A two-dimensional exciton with Rashba coupling in both bands

In effective atomic units, H = ½p² + 0.25(σ_xp_y − σ_yp_x) − 0.2(τ_xp_y − τ_yp_x) − 1/r describes the relative motion at zero total momentum, with Pauli matrices σ and τ for the two carriers and no exchange. Enclose E, the lowest level with J_z = L_z + (σ_z + τ_z)/2 = 0 and even parity under x → −x combined with σ_xτ_x, in the 2D continuum.

Bounds are rounded outwards (lower ones down, upper ones up), and each ε up to which W ≥ 0 is proved is rounded down. Gaps and percentages come from the printed numbers.

The mirror parity makes the two helicities equal, so the couplings add. Without the attraction, H₀ has in this sector the lowest band ½p² − √((0.05p_y)² + (0.05p_x)²). Its minimum is at |p| = 0.05, where the energy is E₀ = −0.05²/2 = −0.00125. Below, a label (m, spin) stands for its normalized projection on the mirror sector, so that m = 0 with ↑↓ has the spinor (|↑↓⟩ + |↓↑⟩)/√2.

Absorbing the coupling into a matrix gauge field costs at most (0.2025 + 0.2025)/2, so the diamagnetic inequality gives E ≥ −2 − 0.2025 = −2.2025. Giving 0.485p² to the attraction puts its lowest level in this sector, n = 1/2, at −2/0.97. Then the band of H₀ − 0.485p² starts at −0.05²/0.06 = −1/24. Together, E ≥ −2.104. From above, the trial function e^(−λr) with n, m, spin = 1/2, 0, ↑↓ has ⟨H⟩ = 0.5λ² − 2λ, and λ = 2 gives E ≤ −2.

To prove E ≥ ε, show that H − ε has no negative eigenvalue. For a share t of the kinetic energy, write H − ε = [t(p² + λ²)/2 − 1/r] + W. The bracket is diagonal in the Sturmians, which are Coulomb functions with the common exponent λ and ⟨1/r⟩ = 1. Its entries are tλn − 1, with n = radial nodes + |m| + ½, so only the first few are negative. If W ≥ 0, then W ≥ WP(PWP)⁻¹PW for any projector P (Aronszajn), and with P on a few Sturmians that leaves a finite matrix. For one function φ, with w = ⟨s, Wφ⟩ on each Sturmian s, the determinant changes sign, so that one negative eigenvalue is lifted, if ⟨φ, Wφ⟩ + Σw²/(tλn − 1) < 0. Sturmians left out of a table have w = 0.

Take t = 0.975, λ = 2 and ε = −2.003. Then the band of H₀ − 0.4875p² starts at −0.05²/0.05 = −0.05. That is at least ε + tλ²/2 = −0.053, so W ≥ 0. For the single Sturmian φ with n, m, spin = 1/2, 0, ↑↓,
  Wφ = [0.025/r + 0.003 + 0.25(σ_xp_y − σ_yp_x) − 0.2(τ_xp_y − τ_yp_x)]φ.
The table has each operator's element between s and φ at λ = 1. By scaling, w is their sum with the weights 0.003/2 = 0.0015, 0.25 and −0.2, plus 0.025 for s = φ.
s (n, m, spin) | overlap | σ_xp_y − σ_yp_x | τ_xp_y − τ_yp_x | w | tλn − 1 | w²/(tλn − 1)
1/2, 0, ↑↓ | 1/2 | 0 | 0 | 0.02575 | −0.025 | −0.02652
3/2, 0, ↑↓ | −1/2 | 0 | 0 | −7.500e-4 | 1.925 | 2.9e-7
3/2, 1, ↓↓ | 0 | √2/2 | √2/2 | 0.03536 | 1.925 | 6.495e-4
The last column and ⟨φ, Wφ⟩ = 0.02575 add up to −1.2e-4 < 0. That lifts the bracket's only negative entry, so E ≥ −2.003.

Now P takes all Sturmians with n ≤ N. The upper bound is Rayleigh–Ritz's in the same shells, with its own λ, and both are checked in interval arithmetic.
N | functions | λ | t | lower | upper | gap/binding | seconds, given λ
1/2 | 1 | 2 | 0.975 | −2.00254 | −2.0000 | 0.0013 | 0.009
3/2 | 3 | 2 | 0.97 | −2.00249885 | −2.00249843 | 2.1e-7 | 0.007
The binding energy obeys 2.00124843 ≤ E₀ − E ≤ 2.00124885, and relative gaps use its lower end. The earlier lower bounds fall short of the best upper one by 10% (diamagnetic inequality), 5.1% (shared kinetic energy) and 0.025% (one-function projection).

At N = 1/2 and λ = 2, a small t leaves more Sturmians with tλn < 1, and a large t makes W ≥ 0 fail sooner:
t | 1/(tλ) | W ≥ 0 is proved up to ε = | lower
0.1 | 5.00 | −0.202 | none found
0.2 | 2.50 | −0.402 | none found
0.5 | 1.00 | −1.003 | −2.0101
0.975 | 0.513 | −2.000 | −2.00254
0.98 | 0.510 | −2.0225 | −2.0226

The best Ritz function's moments (uncertified), with the first trial's in brackets, are ⟨1/r⟩ ≈ 4.00 (4.00), ⟨r⟩ ≈ 0.500 (0.500), ⟨σ_xp_y − σ_yp_x⟩ ≈ −0.0999 (0), ⟨τ_xp_y − τ_yp_x⟩ ≈ −0.0999 (0) and ⟨σ·τ⟩ ≈ 1.00 (1.00).

Other levels, bounded the same way:
sector | level | lower | upper | level − E ≥ | ≤
J_z = 0, odd mirror parity | 1 | −2.1958 | −2.1957 | −0.1934 | −0.1932
J_z = 1 | 1 | −2.1042 | −2.1041 | −0.1018 | −0.1016
J_z = 2 | 1 | −0.4067 | −0.4066 | 1.5957 | 1.5959

Varying a factor on the coupling:
factor | E₀ | binding at least | at most
0.3 | −0.0001125 | 2.0001 | 2.0002
0.7 | −0.0006125 | 2.0006 | 2.0007
1 | −0.00125 | 2.0012 | 2.0013
1.4 | −0.00245 | 2.0024 | 2.0025